Sturmian bounds for He₂H₃⁶⁺ as a piece of the simple cubic lattice

Nuclei 1–5, of charges 2, 1, 2, 1, 1, are fixed at (0,0,0), (0,0,1), (0,1,1), (1,0,0) and (1,1,1). An electron in ℝ³, at distances r₁, …, r₅ from them, has H = −½Δ − 2/r₁ − 1/r₂ − 2/r₃ − 1/r₄ − 1/r₅ in atomic units. We enclose its ground energy E.

Bounds are rounded outwards (lower ones down, upper ones up), and the ratios Mv/v up for E's lower bound and down for its upper one. Gaps and percentages of −E come from the printed bounds.

The point group Cs makes the sites within {1,3} and {4,5} equivalent. The table gives the distances Rᵢⱼ, the potential of the other charges Zⱼ, and ⟨H⟩ (rounded up) in each nucleus's own 1s orbital. Distances, overlaps and matrices are shown rounded, but used unrounded.
site | to 1 | to 2 | to 3 | to 4 | to 5 | Σ Zⱼ/Rᵢⱼ | 1s energy
1 | 0 | 1 | 1.41 | 1 | 1.73 | 3.99 | −5.86
2 | 1 | 0 | 1 | 1.41 | 1.41 | 5.41 | −4.62
4 | 1 | 1.41 | 1.73 | 0 | 1.41 | 4.57 | −4.22
Site 1 gives E ≤ −5.86, and merging all 7 units of charge gives E ≥ −24.5.

In the inner product of −½Δ + k²/2, k/rᵢ = Σₙ Pᵢₙ/n, where Pᵢₙ projects on the n² Sturmians of shell n about site i (hydrogen orbitals, all with exponent k). So H ≥ −k²/2 exactly when K = Σ ZᵢPᵢₙ/n is at most k (Birman–Schwinger). Past shell N, replacing 1/n by 1/(N+1) raises K and gives a lower bound on E, while replacing it by 0 gives an upper bound. As Σₙ Pᵢₙ = 1, either leaves a finite matrix.

For N = 1, K ≤ 3.5 + ½Σ ZᵢPᵢ₁, and that sum's nonzero eigenvalues are those of Mᵢⱼ = S(Rᵢⱼ)Zⱼ, with the overlap S(R) = (1+kR)e^(−kR). For a positive v, the top one lies between the least and greatest (Mv)ᵢ/vᵢ (Collatz–Wielandt). At k = 4.6, S(1) = 0.056, S(1.41) = 0.011 and S(1.73) = 0.0031. Here are M, with its columns summed over equivalent sites, and a v:
M | 1,3 | 2 | 4,5 | v | Mv/v
1 | 2.022 | 0.056 | 0.059 | 1 | 2.139
2 | 0.225 | 1 | 0.022 | 1 | 1.248
4 | 0.119 | 0.011 | 1.011 | 1 | 1.142
So K ≤ 3.5 + 2.139/2 ≤ 4.6, and E ≥ −10.58.
For the upper bound, K ≥ Σ ZᵢPᵢ₁. At k = 2.55, S(1) = 0.277, S(1.41) = 0.125 and S(1.73) = 0.065. Here are M, with its columns summed over equivalent sites, and a v:
M | 1,3 | 2 | 4,5 | v | Mv/v
1 | 2.250 | 0.277 | 0.343 | 2 | 2.560
2 | 1.109 | 1 | 0.250 | 1 | 3.467
4 | 0.685 | 0.125 | 1.125 | 1 | 2.620
So K reaches 2.560 ≥ 2.55, and E ≤ −3.25125.

More shells, with k tuned, give these bounds in interval arithmetic. Only functions invariant under Cs are needed, as the ground state is positive.
N | functions | tail 7/(N+1) | lower | upper | gap/(−E) | time
1 | 3 | 7/2 | −10.3 | −3.3 | 107% | 20 ms
2 | 14 | 7/3 | −7.38 | −4.95 | 37% | 10 ms
3 | 38 | 7/4 | −6.80 | −6.06 | 11% | 10 ms
4 | 80 | 7/5 | −6.67 | −6.41 | 4.0% | 30 ms
6 | 238 | 1 | −6.608 | −6.529 | 1.2% | 60 ms
8 | 528 | 7/9 | −6.592 | −6.555 | 0.56% | 0.2 s
12 | 1664 | 7/13 | −6.583 | −6.570 | 0.20% | 3.0 s
From N = 8 to 12 the gap falls like N^−2.6. The upper bound passes site 1's −5.86 by N = 3. An uncertified Ritz calculation in 269 Gaussians gives −6.578.

A cut only misprices the weight beyond it. Here, uncertified, are the N = 12 trial state's weights ⟨Pᵢₙ⟩ in percent, the Gaussians' ⟨1/rᵢ⟩ = −∂E/∂Zᵢ, and the same derivative of the N = 2 lower bound.
site | n=1 | 2 | 3 | 4 | 5 | n>5 | ⟨1/rᵢ⟩ | at N=2
1 | 34.2 | 28.0 | 21.5 | 10.0 | 2.6 | 3.7 | 1.40 | 2.07
2 | 20.9 | 41.9 | 27.0 | 4.3 | 2.6 | 3.3 | 1.25 | 1.38
4 | 6.3 | 23.2 | 36.3 | 20.7 | 5.8 | 7.7 | 0.884 | 1.17
So ⟨−½Δ⟩ ≈ −6.578 + 4×1.40 + 1.25 + 2×0.884 ≈ 2.0. Cutting only some sites from 8 shells to 2 drops the lower bound from −6.592 to −6.842 for {1,3} (3.8% of −E), −6.832 for {4,5} (3.7%) and −6.633 for {2} (0.62%).

Taking one nucleus away, with the others fixed, releases its repulsion less the rise in E:
removed | N | new E | repulsion lost | net energy released
1 | 11 | [−4.690, −4.675] | [7.983, 7.984] | [6.075, 6.104]
2 | 13 | [−5.440, −5.428] | [5.414, 5.415] | [4.259, 4.285]
4 | 8 | [−5.779, −5.747] | [4.568, 4.569] | [3.732, 3.778]
Losing nucleus 1 provably releases most among these.